Using the spin of an open shell in a 2-RDM bound: 8 electrons in 6 orbitals of Ni(OH)H with its Ni–H4 bond stretched to 2.30 Å

Ni(OH)H, linear at the metal, with its Ni–H4 bond stretched from 1.52 to 2.30 Å. It lies in the xy plane. We keep 8 electrons in 6 localized ROHF/def2-SVP orbitals of the triplet, and freeze the other 30. Filled in the mean field: 1 = dz²(Ni), 2 = p(O), 3 = σ(Ni–H4). Half filled: 4 = dx²−y²(Ni), 5 = dyz(Ni). Empty: 6 = σ*(Ni–H4).

H = Σ h_pq E_pq + ½ Σ (pq|rs)(E_pq E_rs − δ_qr E_ps), where E_pq = a_p†a_q + b_p†b_q, and a and b annihilate up and down electrons. Our bounds are for this finite model, defined by these rounded integrals, with h_pq = h_qp, (pq|rs) = (qp|rs) = (rs|pq) and all others zero. Repulsion integrals under 4 were replaced by their mean field. All energies are in millihartree.
h11 = −4766, h22 = −2751, h33 = −2221, h44 = −4649, h55 = −4808, h66 = −2275, h12 = 56, h13 = 72, h14 = −6, h16 = 239, h23 = −73, h24 = 214, h26 = −61, h34 = 73, h36 = −233, h46 = 185
(11|11) = 1011, (11|22) = 307, (11|33) = 281, (11|44) = 924, (11|55) = 976, (11|66) = 346, (22|22) = 707, (22|33) = 153, (22|44) = 309, (22|55) = 318, (22|66) = 258, (33|33) = 433, (33|44) = 280, (33|55) = 283, (33|66) = 314, (44|44) = 1015, (44|55) = 936, (44|66) = 345, (55|55) = 1033, (55|66) = 346, (66|66) = 298
(14|14) = 45, (15|15) = 23, (16|16) = 13, (24|24) = 8, (26|26) = 19, (36|36) = 82, (45|45) = 45, (46|46) = 11, (56|56) = 4
(11|13) = −14, (11|14) = −4, (11|16) = −75, (11|23) = 15, (11|24) = −55, (11|26) = 26, (11|34) = −16, (11|36) = 67, (11|46) = −50, (22|12) = −10, (22|14) = 4, (22|16) = −4, (22|24) = 25, (22|26) = −69, (22|36) = 31, (22|46) = −17, (33|13) = −8, (33|16) = −9, (33|23) = −5, (33|24) = −10, (33|26) = 18, (33|34) = −7, (33|36) = −90, (33|46) = −6, (44|12) = −4, (44|13) = −13, (44|14) = −4, (44|16) = −67, (44|23) = 15, (44|24) = −60, (44|26) = 26, (44|34) = −17, (44|36) = 67, (44|46) = −57, (55|12) = −4, (55|13) = −14, (55|14) = 6, (55|16) = −73, (55|23) = 15, (55|24) = −55, (55|26) = 25, (55|34) = −16, (55|36) = 66, (55|46) = −53, (66|13) = −4, (66|16) = −9, (66|24) = −8, (66|26) = 5, (66|34) = −4, (66|36) = −29, (66|46) = −8
(12|14) = −5, (13|16) = 4, (14|16) = −4, (14|46) = −5, (15|45) = −5, (16|24) = 6, (16|46) = 6, (23|36) = 7, (24|26) = −7, (24|46) = 5, (25|45) = −5, (34|46) = 4

How cheaply can we narrow the window on the energy E of the lowest triplet, and how much comes from its spin alone? The variational 2-RDM (two-electron reduced density matrix) lower bound, or bootstrap, is a semidefinite program. Its unknowns are the one- and two-body moments (expectation values), and it minimizes ⟨H⟩ under conditions that the true state meets. The moments that it finds, the minimizer, need not be those of any state. They can be taken real, and averaged over spin rotations and the changes of orbitals' signs that leave H unchanged. For an open shell, averaging over rotations makes the program smaller but the bound weaker. We start with the sum rules ⟨N⟩ = 8, ⟨E_pq N⟩ = 8⟨E_pq⟩ and ⟨S²⟩ = 2, and with ⟨O†O⟩ ≥ 0 for every O that removes two electrons (the P condition), adds two (Q) or moves one (G). Our plan from the start is to take the state with Sz = S in place of the average over rotations. In the first step we compare that with some cheap conditions, and then we set a target for the gap. At each later step we try further conditions, going on to larger ones, up to a limit, if none gains much. We shortlist them by their results, and from that list keep the cheapest that meets the target, or else the cheapest that gains at least half as much as the best.

For orbital 1, say, α1 = a1†a1, β1 = b1†b1, α1′ = 1 − α1, n1 = E11, m1 = 2 − n1, q1 = n1 − 1, S1 is its spin, and s1 and d1 project on single and double occupation. A configuration lists the number of electrons in each orbital. The upper bound comes from a trial state, here the lowest triplet eigenvector, at −16835.190. Its main configurations, with their weights rounded down, are 222110 97.8%, 220112 1.8%, 221111 0.18%, 112211 0.02%, 202112 0.02%, 212111 0.02%. Numbers are computed in floating point unless they are called proved. Proved bounds are rounded outwards. Unproved energies and gains can be off by 1 in their last digit, as we round them so that they add up. Working uses the printed numbers, an expectation value given without working uses the unrounded moments, and a 0 may be a small number rounded.

Step 1. P, Q and G give −16836.870, which leaves a gap of 1.680. We show a few of the moments, rounded, in units of 10⁻⁴. We mostly pick ones that differ a lot from the trial state's, or that a test below depends on.
moment | meaning | trial state | minimizer
d6 | σ*(Ni–H4) doubly occupied | 189 | 215
q5 | excess electrons in dyz(Ni) | 0 | 161
s5 | dyz(Ni) singly occupied | 10000 | 9839
S5·S6 | spin correlation of dyz(Ni) and σ*(Ni–H4) | 5 | 47
E61 | an electron from dz²(Ni) to σ*(Ni–H4) | 35 | 190
E61² | a pair from dz²(Ni) to σ*(Ni–H4) | −161 | −689
E43E64 | electrons from σ(Ni–H4) to dx²−y²(Ni) and from dx²−y²(Ni) to σ*(Ni–H4) | −561 | −1089
Against the trial state, the minimizer changes the terms of H that move no electrons by +2.37. Among the others, it saves most on moving an electron from dz²(Ni) to σ*(Ni–H4) (−0.90), then a pair from dz²(Ni) to σ*(Ni–H4) (−0.69), then an electron from σ(Ni–H4) to σ*(Ni–H4) (−0.54).

In this step we search separately for inequalities that involve the total spin, and reserve up to two numbered tests for them, even if other kinds of test promise more. To find the other numbered tests, we scan thousands of simple inequalities at the minimizer, and pick a few that it breaks, favouring short ones with a large estimated gain. For contrast, we sometimes add one that it meets.

(1) While dyz(Ni) holds one electron, the other orbitals have spin ½ or 3/2, to make 1 in all. Then S5·S = ½(S² + S5² − (S − S5)²) is 1 or −½. So S5·S ≤ s5.
⟨S5·S⟩ = ⟨¾ s5 + S1·S5 + S2·S5 + S3·S5 + S4·S5 + S5·S6⟩ = ¾(9839) + 0 + 0 + 36 + 2456 + 47 ≈ 9918
⟨s5 − S5·S⟩ = 9839 − 9918 = −79, which is impossible. The trial state gives 0.3.

(2) The spin of dyz(Ni) can couple to σ*(Ni–H4) only while that holds one electron, and S5·S6 is −¾ in a singlet and ¼ in a triplet. So S5·S6 ≤ ¼ s6.
⟨¼ s6 − S5·S6⟩ = ¼(21) − 47 ≈ −42, which is impossible. The trial state gives 1.6.

Erdahl's T2 condition is ⟨O†O + OO†⟩ ≥ 0 for any sum O of products of a creator followed by two annihilators. The three-body terms cancel.
(3) This tests the amplitude for moving an electron from σ(Ni–H4) to σ*(Ni–H4) with the T2 operators u = b6†a3a6, v = b6†a1a6 and w = b4†a4a6, writing (u,v) for ⟨u†v + vu†⟩.
(u,u) = ⟨α3α6β6′ + α3′α6′β6⟩ = ⟨½ n6 − d6 + ⅔ S3·S6⟩ = ½(452) − 215 + ⅔(−4) ≈ 8.3
(v,v) = ⟨α1α6β6′ + α1′α6′β6⟩ = ⟨½ n6 − d6 + ⅔ S1·S6⟩ = ½(452) − 215 + ⅔(−9) = 5
(w,w) = ⟨α4β4′α6 + α4′β4α6′⟩ = ⟨½ s4 + ⅔ S4·S6⟩ = ½(9971) + ⅔(−3) = 4983.5
(u,v) = ⟨a3†a1α6 − a3†a1β6⟩ = ⟨−⅙ E31n6 − ⅓ E61E36⟩ = −⅙(−5) − ⅓(8) ≈ −1.8
(u,w) = ⟨−a4†b6†b4a3⟩ = ⟨−⅙ E63 − ⅙ E63q4 − ⅓ E43E64⟩ = −⅙(427) − ⅙(−4) − ⅓(−1089) = 292.5
(v,w) = ⟨−a4†b6†b4a1⟩ = ⟨−⅙ E61 − ⅙ E61q4 − ⅓ E41E64⟩ = −⅙(190) − ⅙(4) − ⅓(543) ≈ −213
For O = 13u − 10v − w, (O,O) = 169(8.3) + 100(5) + 4983.5 − 260(−1.8) − 26(292.5) + 20(−213) ≈ −4511, which is impossible. The trial state gives 4124.

T1 is like T2, but for products of three annihilators. Braces limit O to some orbitals. Doublet or quartet limits O to that spin. We can ask that a few orbitals have a positive reduced density matrix, with only the electron numbers and spins that the other orbitals can complete. Its higher moments are new unknowns, shared with any other condition on those orbitals.
A condition's cost is its number of Lagrange multipliers: one for an equation or inequality, and r(r + 1)/2 for each spin block with r rows, which makes 2034 for P, Q and G. Its least eigenvalue is that of its matrix at the current minimizer, in the moments' units, with a row for each distinct product of operators. Its gain is the rise in the bound when we add it and solve again. A density matrix has a row for each allowed state. Higher moments are chosen to make the least eigenvalue as large as possible, even where kept conditions share them.
Instead of averaging over rotations, we can take the member |ψ⟩ of the multiplet with Sz = S. Its up and down moments are then separate unknowns, the sum rules say that N↑ − 5, N↓ − 3 and S₊ = Σ a_p†b_p annihilate it, and each block has one change in Sz instead of one spin.
To search for good orbitals for a type of condition, we estimate the gains of many choices, solve with up to three of the most promising, and list the best. Other candidates may just take the orbitals of a numbered test. In all we solve with 12 conditions, and list 9.
condition | cost | least eigenvalue | gain
(1) alone | 1 | – | 0.021
(2) alone | 1 | – | 0.031
(2) for every choice of orbitals | 30 | – | 0.036
quartet T1 | 210 | −10 | 0.006
density matrices of {1,5,6}, {3,4,6} and {3,5,6} | 231 | −11 | 0.802
density matrix of {3,4,5,6} | 426 | −5.2 | 0.813
density matrix of {1,3,4,6} | 426 | −4.5 | 0.905
T1 on {1,3,4,5,6} | 875 | −47 | 0.485
P, Q and G for Sz = S | 5772 | – | 1.437
Taking Sz = S gains most in this table, but we put a low cap on the others' cost. Adding all of T1 instead would gain 0.776 at a cost of 2695. As planned, we take Sz = S from now on, and the gap falls to 0.243. We set a target of 0.02.

Step 2. The unit is now 10⁻⁵.
moment | meaning | trial state | minimizer
s5 | dyz(Ni) singly occupied | 100000 | 99749
m1q5 | holes in dz²(Ni) times excess electrons in dyz(Ni) | 0 | 283
m2q4 | holes in p(O) times excess electrons in dx²−y²(Ni) | 36 | 88
α1 − β1 | spin density of dz²(Ni) | 16 | 199
α5 − β5 | spin density of dyz(Ni) | 99997 | 99745

The negative eigenvalues of the whole T1 matrix, over spin orbitals, add up to −717 in those units, with most weight on products of the orbitals 236 (11%), 166 (10%), 145 (8%) and 335 (8%). Those of T2 add up to −4156, led by 3†16 (8%), 6†35 (6%), 6†36 (5%) and 6†15 (4%).

(4) X = q4 + 2 q5 − m1 takes integer values, so X² ≥ X.
⟨X⟩ = ⟨q4 + 2 q5 − m1⟩ = 254
⟨X²⟩ = ⟨9 + 7 α1′ + 7 β1′ − 5 α4 − 5 β4 − 8 α5 − 8 β5 + 2 α1′β1′ − 2 α1′α4 − 2 β1′α4 − 2 α1′β4 − 2 β1′β4 − 4 α1′α5 − 4 β1′α5 − 4 α1′β5 − 4 β1′β5 + 2 α4β4 + 4 α4α5 + 4 β4α5 + 4 α4β5 + 4 β4β5 + 8 α5β5⟩ = 266
⟨½X(X − 1)⟩ = ½(266) − ½(254) = 6, so it holds. The trial state gives 51.

(5) This tests the amplitude for moving an electron from p(O) to dx²−y²(Ni) with the T1 operators u = b1b4b5, v = b1b2b5 and w = b1b5b6.
(u,u) = ⟨β1β4β5 + β1′β4′β5′⟩ = ⟨β1′ − β1′β4 − β1′β5 + β4β5⟩ = 263 − 116 − 224 + 71 = −6, which is already impossible
(v,v) = ⟨β1β2β5 + β1′β2′β5′⟩ = ⟨β5 + β1′β2′ − β1′β5 − β2′β5⟩ = 253 + 79 − 224 − 44 = 64
(w,w) = ⟨β1β5β6 + β1′β5′β6′⟩ = ⟨β1′ − β1′β5 − β1′β6 + β5β6⟩ = 263 − 224 − 184 + 158 = 13
(u,v) = ⟨−b4†b2β1′ + b4†b2β5⟩ = −(−33) + (−8) = 25
(u,w) = ⟨b6†b4β1′ − b6†b4β5⟩ = 3 − (−16) = 19
(v,w) = ⟨b6†b2β1′ − b6†b2β5⟩ = 1 − (−5) = 6
For O = 3u − v − w, (O,O) = 9(−6) + 64 + 13 − 6(25) − 6(19) + 2(6) = −229, which is impossible. The trial state gives 152.

(6) This tests the amplitude for moving a pair from p(O) to σ(Ni–H4) with the T2 operators u = a3†b2b4, v = a3†b2b3 and w = a2†b3b4.
(u,u) = ⟨β2α3′β4 + β2′α3β4′⟩ = ⟨β2′ − β2′α3′ − β2′β4 + α3′β4⟩ = 124 − 11 − 106 + 12 = 19
(v,v) = ⟨β2α3′β3 + β2′α3β3′⟩ = ⟨α3′ − β2′α3′ + β2′β3′ − α3′β3′⟩ = 1987 − 11 + 33 − 1858 = 151
(w,w) = ⟨α2′β3β4 + α2β3′β4′⟩ = ⟨β3′ − α2′β3′ + α2′β4 − β3′β4⟩ = 1989 − 3 + 5 − 83 = 1908
(u,v) = ⟨−b4†b3β2′ + b4†b3α3′⟩ = −6 + (−38) = −44
(u,w) = ⟨−a3†b3†b2a2⟩ = −202
(v,w) = ⟨a3†b4†b2a2⟩ = −7
For O = 10u + 3v + w, (O,O) = 100(19) + 9(151) + 1908 + 60(−44) + 20(−202) + 6(−7) = −1555, which is impossible. The trial state gives 241.

Three sets in braces give the orbitals for each of O's three factors. Spin-resolved P, Q and G count only the part of O|ψ⟩ whose spin equals its Sz = M ≥ 0. With O′ = [S₊, O] and O″ = [S₊, O′], its squared norm is ⟨O†O⟩ − ⟨O′†O′⟩/(2M + 2) + ⟨O″†O″⟩/(2(2M + 2)(2M + 3)).
We solve with 14 conditions, and list 11.
condition | cost | least eigenvalue | gain
(5) with any coefficients | 6 | −22 | 0.010
T1 on {1}{5}{2,4,6} | 102 | −22 | 0.010
T2 on {2,4} | 116 | −3.6 | 0.001
(6) for every choice of orbitals | 120 | – | 0.002
T2 on {1,2,3,4,6}†{2}{4} | 270 | −6.5 | 0.001
T2 on {2,3}†{2,3}{3,4} | 462 | −16 | 0.003
T1 on {1,2,3,6} | 620 | −76 | 0.060
spin-resolved P | 906 | 0 | 0.000
spin-resolved Q | 906 | −20 | 0.005
T1 on {5}{1,3,6}{1,2,3,4,6} | 1020 | −71 | 0.079
spin-resolved G | 3960 | −18 | 0.027
We keep T1 on {1,2,3,6}, and the gap falls to 0.183.

Step 3.
moment | meaning | trial state | minimizer
s5 | dyz(Ni) singly occupied | 100000 | 99796
α1 − β1 | spin density of dz²(Ni) | 16 | 171
α5 − β5 | spin density of dyz(Ni) | 99997 | 99793
E41 | an electron from dz²(Ni) to dx²−y²(Ni) | 264 | 432
E61² | a pair from dz²(Ni) to σ*(Ni–H4) | −1612 | −2500

The negative eigenvalues of T1 add up to −427, led by 236 (14%), 145 (11%), 246 (8%) and 334 (6%). Those of T2 add up to −2513, led by 1†36 (4%), 6†36 (4%), 3†16 (4%) and 6†46 (3%).

(7) This tests the amplitude for moving a pair from dz²(Ni) to σ(Ni–H4) with the T2 operators u = a1†b2b3, v = a4†b2b3, w = a3†b1b2 and x = a6†b3b6.
(u,u) = ⟨α1′β2β3 + α1β2′β3′⟩ = ⟨α1′ − α1′β2′ − α1′β3′ + β2′β3′⟩ = 10
(v,v) = ⟨β2β3α4′ + β2′β3′α4⟩ = ⟨1 − β2′ − β3′ − α4 + β2′β3′ + β2′α4 + β3′α4⟩ = 10
(w,w) = ⟨β1β2α3′ + β1′β2′α3⟩ = ⟨α3′ + β1′β2′ − β1′α3′ − β2′α3′⟩ = 2020
(x,x) = ⟨β3α6′β6 + β3′α6β6′⟩ = ⟨β6 + β3′α6 − β3′β6 − α6β6⟩ = 107
(u,v) = ⟨−a4†a1 + a4†a1β2′ + a4†a1β3′⟩ = −10
(u,w) = ⟨a3†b3†b1a1⟩ = 164
(u,x) = ⟨a6†b2†b6a1⟩ = 11
(v,w) = ⟨a4†b1†b3a3⟩ = 127
(v,x) = ⟨a4†b6†b2a6⟩ = 11
(w,x) = 0
For O = 8u + 7v − w − x, (O,O) = 64(10) + 49(10) + 2020 + 107 + 112(−10) − 16(164) − 16(11) − 14(127) − 14(11) + 2(0) = −2595, which is impossible. The trial state gives 1595. Mixing in 2595/4190 ≈ 62% of the trial state would repair it, so alone it can close at most that much of the gap.

We solve with 13 conditions, and list 9.
condition | cost | least eigenvalue | gain
(7) alone | 1 | – | 0.011
T2 on {2,4} | 116 | −3.3 | 0.000
T2 on {1,2,3,4,6}†{2}{3} | 270 | −6.1 | 0.001
T1 on {1,4,5,6} | 620 | −38 | 0.027
spin-resolved P | 906 | 0 | 0.000
spin-resolved Q | 906 | −16 | 0.002
T1 on {2,3}{3,4}{1,2,4,6} | 926 | −35 | 0.019
T1 on {5}{1,3,6}{1,2,3,4,6} | 1020 | −41 | 0.050
spin-resolved G | 3960 | −20 | 0.019
We keep T1 on {1,4,5,6}, and the gap falls to 0.156.

Step 4.
moment | meaning | trial state | minimizer
s5 | dyz(Ni) singly occupied | 100000 | 99777
m1q5 | holes in dz²(Ni) times excess electrons in dyz(Ni) | 0 | 221
α1 − β1 | spin density of dz²(Ni) | 16 | 177
α5 − β5 | spin density of dyz(Ni) | 99997 | 99771
E41 | an electron from dz²(Ni) to dx²−y²(Ni) | 264 | 463
Against the trial state, the minimizer changes the terms of H that move no electrons by +0.244. Among the others, it saves most on moving a pair from dz²(Ni) to σ*(Ni–H4) (−0.110), then two electrons from dz²(Ni) and p(O) to dx²−y²(Ni) and σ*(Ni–H4) (−0.099), then an electron from dz²(Ni) to σ*(Ni–H4) (−0.070).

The negative eigenvalues of T1 add up to −308, led by 236 (18%), 246 (8%), 145 (8%) and 334 (6%). Those of T2 add up to −2037, led by 6†36 (5%), 4†36 (4%), 6†46 (4%) and 3†16 (3%).

(8) This tests the amplitude for moving two electrons from dz²(Ni) and dx²−y²(Ni) to p(O) and σ*(Ni–H4) with the T1 operators u = b1b4b5, v = b1b5b6 and w = b2b5b6.
(u,u) = ⟨β1β4β5 + β1′β4′β5′⟩ = ⟨β1′ − β1′β4 − β1′β5 + β4β5⟩ = 224 − 99 − 180 + 63 = 8
(v,v) = ⟨β1β5β6 + β1′β5′β6′⟩ = ⟨β1′ − β1′β5 − β1′β6 + β5β6⟩ = 224 − 180 − 121 + 81 = 4
(w,w) = ⟨β2β5β6 + β2′β5′β6′⟩ = ⟨β2′ − β2′β5 − β2′β6 + β5β6⟩ = 110 − 34 − 67 + 81 = 90
(u,v) = ⟨b6†b4β1′ − b6†b4β5⟩ = 6 − 0 = 6
(u,w) = ⟨−b2†b6†b4b1⟩ = 45
(v,w) = ⟨−b2†b1 + b2†b1β5 + b2†b1β6⟩ = −(−5) + (−22) + (−4) = −21
For O = 2u − v − w, (O,O) = 4(8) + 4 + 90 − 4(6) − 4(45) + 2(−21) = −120, which is impossible. The trial state gives 45. So alone it can close at most 120/165 ≈ 73% of the gap.

(9) This tests the amplitude for moving a pair from dz²(Ni) to σ(Ni–H4) with the T2 operators u = a1†b2b3, v = a4†b2b3, w = a1†b1b3 and x = a3†b1b2.
(u,u) = ⟨α1′β2β3 + α1β2′β3′⟩ = ⟨α1′ − α1′β2′ − α1′β3′ + β2′β3′⟩ = 7
(v,v) = ⟨β2β3α4′ + β2′β3′α4⟩ = ⟨1 − β2′ − β3′ − α4 + β2′β3′ + β2′α4 + β3′α4⟩ = 10
(w,w) = ⟨α1′β1β3 + α1β1′β3′⟩ = ⟨α1′ − α1′β1′ − α1′β3′ + β1′β3′⟩ = 101
(x,x) = ⟨β1β2α3′ + β1′β2′α3⟩ = ⟨α3′ + β1′β2′ − β1′α3′ − β2′α3′⟩ = 2001
(u,v) = ⟨−a4†a1 + a4†a1β2′ + a4†a1β3′⟩ = −5
(u,w) = ⟨b2†b1α1′ − b2†b1β3′⟩ = 13
(u,x) = ⟨a3†b3†b1a1⟩ = 162
(v,w) = ⟨−a4†b1†b2a1⟩ = 16
(v,x) = ⟨a4†b1†b3a3⟩ = 110
(w,x) = ⟨−a3†b3†b2a1⟩ = −15
For O = 9u + 7v − 2w − x, (O,O) = 81(7) + 49(10) + 4(101) + 2001 + 126(−5) − 36(13) − 18(162) − 28(16) − 14(110) + 4(−15) = −2600, which is impossible. The trial state gives 1326.

The Brillouin conditions are ⟨[H, E_pq]⟩ = 0, which holds in any eigenstate.
We solve with 20 conditions, and list 12. From a long list like this one we also drop some at random, but never the best of all.
condition | cost | least eigenvalue | gain
(8) alone | 1 | – | 0.005
Brillouin conditions | 15 | – | 0.001
T2 on {1,2} | 116 | 11 | 0.000
T1 on {5}{1,2}{4,6} | 176 | −20 | 0.006
density matrices of {1,2,3}, {1,3,4}, {1,3,6} and {2,3,4} | 464 | – | 0.029
T1 on {1,2,4,6} | 620 | −14 | 0.005
spin-resolved P | 906 | 2.5 | 0.000
spin-resolved Q | 906 | −12 | 0.002
T2 on {1,3,4}†{1,2}{2,3} | 1020 | −25 | 0.017
T2 on {1,3,4}†{3,6}{1,2,3} | 2592 | −44 | 0.038
T1 on {1,2,3,4,6} | 2660 | −38 | 0.078
spin-resolved G | 3960 | −12 | 0.011
We keep T1 on {1,2,3,4,6}, and the gap falls to 0.078.

Step 5.
moment | meaning | trial state | minimizer
s5 | dyz(Ni) singly occupied | 100000 | 99857
m1m3 | holes in dz²(Ni) times holes in σ(Ni–H4) | 4 | 141
α1 − β1 | spin density of dz²(Ni) | 16 | 151
α5 − β5 | spin density of dyz(Ni) | 99997 | 99848
E61² | a pair from dz²(Ni) to σ*(Ni–H4) | −1612 | −2230

The negative eigenvalues of T1 add up to −20, led by 356 (39%), 145 (18%), 445 (14%) and 115 (12%). Those of T2 add up to −804, led by 6†36 (8%), 3†36 (5%), 1†36 (5%) and 6†66 (4%).

(10) This tests the amplitude for moving a pair from dz²(Ni) to σ(Ni–H4) with the T2 operators u = a1†b2b3, v = a1†b1b3, w = a4†b1b3 and x = a3†b1b2.
(u,u) = ⟨α1′β2β3 + α1β2′β3′⟩ = ⟨α1′ − α1′β2′ − α1′β3′ + β2′β3′⟩ = 6
(v,v) = ⟨α1′β1β3 + α1β1′β3′⟩ = ⟨α1′ − α1′β1′ − α1′β3′ + β1′β3′⟩ = 69
(w,w) = ⟨β1β3α4′ + β1′β3′α4⟩ = ⟨1 − β1′ − β3′ − α4 + β1′β3′ + β1′α4 + β3′α4⟩ = 74
(x,x) = ⟨β1β2α3′ + β1′β2′α3⟩ = ⟨α3′ + β1′β2′ − β1′α3′ − β2′α3′⟩ = 1984
(u,v) = ⟨b2†b1α1′ − b2†b1β3′⟩ = 8
(u,w) = ⟨−a4†b2†b1a1⟩ = 8
(u,x) = ⟨a3†b3†b1a1⟩ = 147
(v,w) = ⟨−a4†a1 + a4†a1β1′ + a4†a1β3′⟩ = 0
(v,x) = ⟨−a3†b3†b2a1⟩ = −19
(w,x) = ⟨−a4†b2†b3a3⟩ = −16
For O = 14u − 2v − 2w − x, (O,O) = 196(6) + 4(69) + 4(74) + 1984 − 56(8) − 56(8) − 28(147) + 8(0) + 4(−19) + 4(−16) = −1420, which is impossible. The trial state gives 542.

A triangle inequality says that the probabilities of an occupation pattern on three spin orbitals and of its opposite have a nonnegative sum.
We solve with 15 conditions, and list 11.
condition | cost | least eigenvalue | gain
T2 on {1,3}†{1,3}{2,3} | 462 | −7.2 | 0.003
all triangle inequalities | 880 | 0.46 | 0.000
spin-resolved P | 906 | 8.4 | 0.000
spin-resolved Q | 906 | −11 | 0.000
T2 on {1,3,4}†{1,2}{2,3} | 1020 | −12 | 0.007
T1 on {5}{1,2,3,6}{1,2,3,4,6} | 1300 | −9.7 | 0.004
T2 on {1,2,3} | 1422 | −7.6 | 0.003
T2 on {1,3,4}†{3,6}{1,2,3} | 2592 | −21 | 0.016
T1 on {1,2,4,5,6} | 2660 | −4.1 | 0.003
spin-resolved G | 3960 | −1.4 | 0.002
T2 on {1,4,6}†{3,6}{1,2,3,4,6} | 5292 | −23 | 0.030
We keep T2 on {1,3,4}†{3,6}{1,2,3}, and the gap falls to 0.062.

Step 6.
moment | meaning | trial state | minimizer
s5 | dyz(Ni) singly occupied | 100000 | 99878
m1m3 | holes in dz²(Ni) times holes in σ(Ni–H4) | 4 | 104
α1 − β1 | spin density of dz²(Ni) | 16 | 127
α5 − β5 | spin density of dyz(Ni) | 99997 | 99870
E61² | a pair from dz²(Ni) to σ*(Ni–H4) | −1612 | −2110

The negative eigenvalues of T1 add up to −13, led by 145 (24%), 445 (19%), 356 (18%) and 115 (15%). Those of T2 add up to −552, led by 6†36 (9%), 3†36 (4%), 6†66 (4%) and 6†16 (4%).

(11) This tests the amplitude for moving a pair from dz²(Ni) to σ(Ni–H4) with the T2 operators u = a1†b2b3, v = a4†b1b2, w = a3†b1b2 and x = a6†b3b6.
(u,u) = ⟨α1′β2β3 + α1β2′β3′⟩ = ⟨α1′ − α1′β2′ − α1′β3′ + β2′β3′⟩ = 8
(v,v) = ⟨β1β2α4′ + β1′β2′α4⟩ = ⟨1 − β1′ − β2′ − α4 + β1′β2′ + β1′α4 + β2′α4⟩ = 79
(w,w) = ⟨β1β2α3′ + β1′β2′α3⟩ = ⟨α3′ + β1′β2′ − β1′α3′ − β2′α3′⟩ = 2007
(x,x) = ⟨β3α6′β6 + β3′α6β6′⟩ = ⟨β6 + β3′α6 − β3′β6 − α6β6⟩ = 80
(u,v) = ⟨a4†b3†b1a1⟩ = −6
(u,w) = ⟨a3†b3†b1a1⟩ = 139
(u,x) = ⟨a6†b2†b6a1⟩ = 7
(v,w) = ⟨−a4†a3 + a4†a3β1′ + a4†a3β2′⟩ = 75
(v,x) = 0
(w,x) = 0
For O = 13u + 2v − w − x, (O,O) = 169(8) + 4(79) + 2007 + 80 + 52(−6) − 26(139) − 26(7) − 4(75) − 4(0) + 2(0) = −653, which is impossible. The trial state gives 353. So alone it can close at most 653/1006 ≈ 65% of the gap.

T2′ extends T2 by letting each of its two squares add its own single annihilators, on any of the same orbitals, to O.
We solve with 13 conditions, and list 11.
condition | cost | least eigenvalue | gain
(11) alone | 1 | – | 0.001
spin-resolved Q | 906 | −9.3 | 0.000
spin-resolved P | 906 | 6.0 | 0.000
T2 on {1,2,3} | 1422 | −5.2 | 0.001
T1 on {5}{1,2,3,4,6}{1,2,3,4,5,6} | 1750 | −7.6 | 0.005
spin-resolved G | 3960 | −2.9 | 0.002
T2 on {1,4,6}†{3,6}{1,2,3,4,6} | 5292 | −11 | 0.014
T2 on {1,3,4,6}†{1,3,6}{2,3,6} | 7080 | −17 | 0.016
all of T1 | 8610 | −7.6 | 0.005
T2 on {1,4,6}†{1,2,3,6}{1,2,3,4,6} | 11436 | −21 | 0.039
T2′ on {1,2,3,4,6}†{1,2,3,6}{1,2,3,6} | 15450 | −43 | 0.058
We keep T2′ on {1,2,3,4,6}†{1,2,3,6}{1,2,3,6}, and the gap falls to 0.004.

That meets the target. All three spin-resolved conditions, in place of our additions, would leave 0.215. Leaving out each addition in turn would lose 0.000, 0.001, 0.002, 0.000 and 0.058. So T1 on {1,2,3,4,6}, the costliest that the target can spare, could now be dropped, which would save 2660 and leave a gap of 0.006. For comparison, P, Q and G for Sz = S would leave 0.071 with all of T1 at a cost of 8610, or 0.000 with all of T2′ at a cost of 109632.

For the conditions that we kept, the Lagrange multipliers write H as a constant plus terms with nonnegative expectation values (a sum-of-squares certificate, too long to print). Rounding them and the trial state, checking in exact arithmetic and rounding the result outwards proves −16835.195 ≤ E ≤ −16835.190.
Evaluating the certificate in the trial state shows where the remaining gap is, rounded so as to add up: 0.001 in G, 0.001 in T1 on {1,2,3,4,6} and 0.002 in T2′ on {1,2,3,4,6}†{1,2,3,6}{1,2,3,6}. The other conditions have under 0.001 each.